Ising network of six spins with a mode that reaches three spins

With Pauli matrices X, Y, Z, and no cut-off on the quanta, whose energy is the unit,
H = h + a†a + gV(a + a†), g = 0.3,
h = X₁ + X₂ + X₃ + X₄ + X₅ + X₆ − 0.5(Z₁Z₂ + Z₂Z₃ + Z₂Z₅ + Z₂Z₆ + Z₃Z₄ + Z₃Z₅ + Z₃Z₆ + Z₄Z₅ + Z₄Z₆ + Z₅Z₆),
V = Z₁ + Z₄ + Z₅.
Enclose the lowest energy E.

Bounds are rounded outwards (lower ones down, upper ones up). Gaps come from the printed numbers.

h has the lowest level −7.182. With |A|² = A†A, dropping |a + gV|² leaves h − 0.09V² ≥ −7.689, where
V² = 3 + 2(Z₁Z₄ + Z₁Z₅ + Z₄Z₅).
The bound ignores the commutators
C = [h, V] = −2i(Y₁ + Y₄ + Y₅),
D = [V, C] = −4(X₁ + X₄ + X₅),
C†C = 12 + 8(Y₁Y₄ + Y₁Y₅ + Y₄Y₅).

Eigenstates have ⟨[H, Va]⟩ = ⟨(C − V)a − gV²⟩ = 0. Adding cg times this and its adjoint turns the square into |a + g(1 − c)V − gcC|², and leaves h − g²[(1 + c²)V² − c(1 − c)D + c²C†C]. Its lowest level, a lower bound on E for any c, is at least −7.658 at c = 0.05, −7.638 at 0.1, −7.629 at 0.15, −7.631 at 0.2 and −7.644 at 0.25 (near the best of eleven values tried, 30 ms in all). For c = 0.15 the operator is
h − 0.092025V² + 0.011475D − 0.002025C†C = −0.300375 + 0.9541(X₁ + X₄ + X₅) + X₂ + X₃ + X₆ − 0.5(Z₁Z₂ + Z₂Z₃ + Z₂Z₅ + Z₂Z₆ + Z₃Z₄ + Z₃Z₅ + Z₃Z₆ + Z₄Z₆ + Z₅Z₆) − 0.0162(Y₁Y₄ + Y₁Y₅ + Y₄Y₅) − 0.18405(Z₁Z₄ + Z₁Z₅) − 0.68405Z₄Z₅.

The adiabatic bound works with the coordinate q = (a + a†)/2 instead. The zero-point energy of an oscillator of frequency κ gives a†a ≥ (1 − κ²)q² − (1 − κ)/2, and what is left can be minimized at each q. The lowest level of h + 0.6qV is concave in q, so it lies above its chords, and its slope is at most 1.8 in size. At q = 0, ±0.2, …, ±1.2 it is at least −7.182, −7.317, −7.557, −7.824, −8.107, −8.401, −8.703. With κ = 0.35 the worst piece is −6.931 − 1.47q + 0.8775q² − 0.325, at q ≈ 0.838, so E ≥ −7.872. A finer and wider grid gives −7.871 at κ = 0.35, and a coherent state at q = 0.7 gives E ≤ −7.473.

Ritz gives −7.445 with 1 quantum, −7.526 with 2, −7.55400 with 4 and −7.5549896 with 8. From below, E ≥ x if every 64×64 pivot Fₙ = h + n − x − (n + 1)g²VFₙ₊₁⁻¹V is positive, where a completed square shows Fₙ ≥ n/2 for large n. With that and Ritz at 16 quanta, E is in [−7.5549899, −7.5549898] (0.1 s). Relative to the shift from h's level (≈ 0.373) the gaps are 36% (square), 20% (commutator) and 85% (adiabatic).

uncertified means | h | V² | D | C†C
lowest level at c = 0 | −7.14 | 6.12 | 8.22 | 9.66
at c = 0.15 | −7.12 | 6.27 | 7.97 | 9.76
Ritz state, with ⟨a†a⟩ ≈ 0.40 | −7.04 | 6.36 | 7.56 | 11.03

As g varies, with the lower bounds on the left:
g | square | commutator (c) | adiabatic (κ) | E | coherent state
0.075 | −7.211 | −7.207 (0.2) | −7.248 (0.88) | [−7.201, −7.200] | −7.181
0.15 | −7.301 | −7.282 (0.2) | −7.399 (0.7) | [−7.261, −7.260] | −7.183
0.225 | −7.457 | −7.419 (0.2) | −7.605 (0.5) | [−7.372, −7.371] | −7.275
0.3 | −7.689 | −7.629 (0.15) | −7.871 (0.35) | [−7.555, −7.554] | −7.473
0.45 | −8.435 | −8.344 (0.15) | −8.668 (0.15) | [−8.245, −8.244] | −8.208
0.6 | −9.621 | −9.527 (0.1) | −9.912 (0.1) | [−9.449, −9.448] | −9.431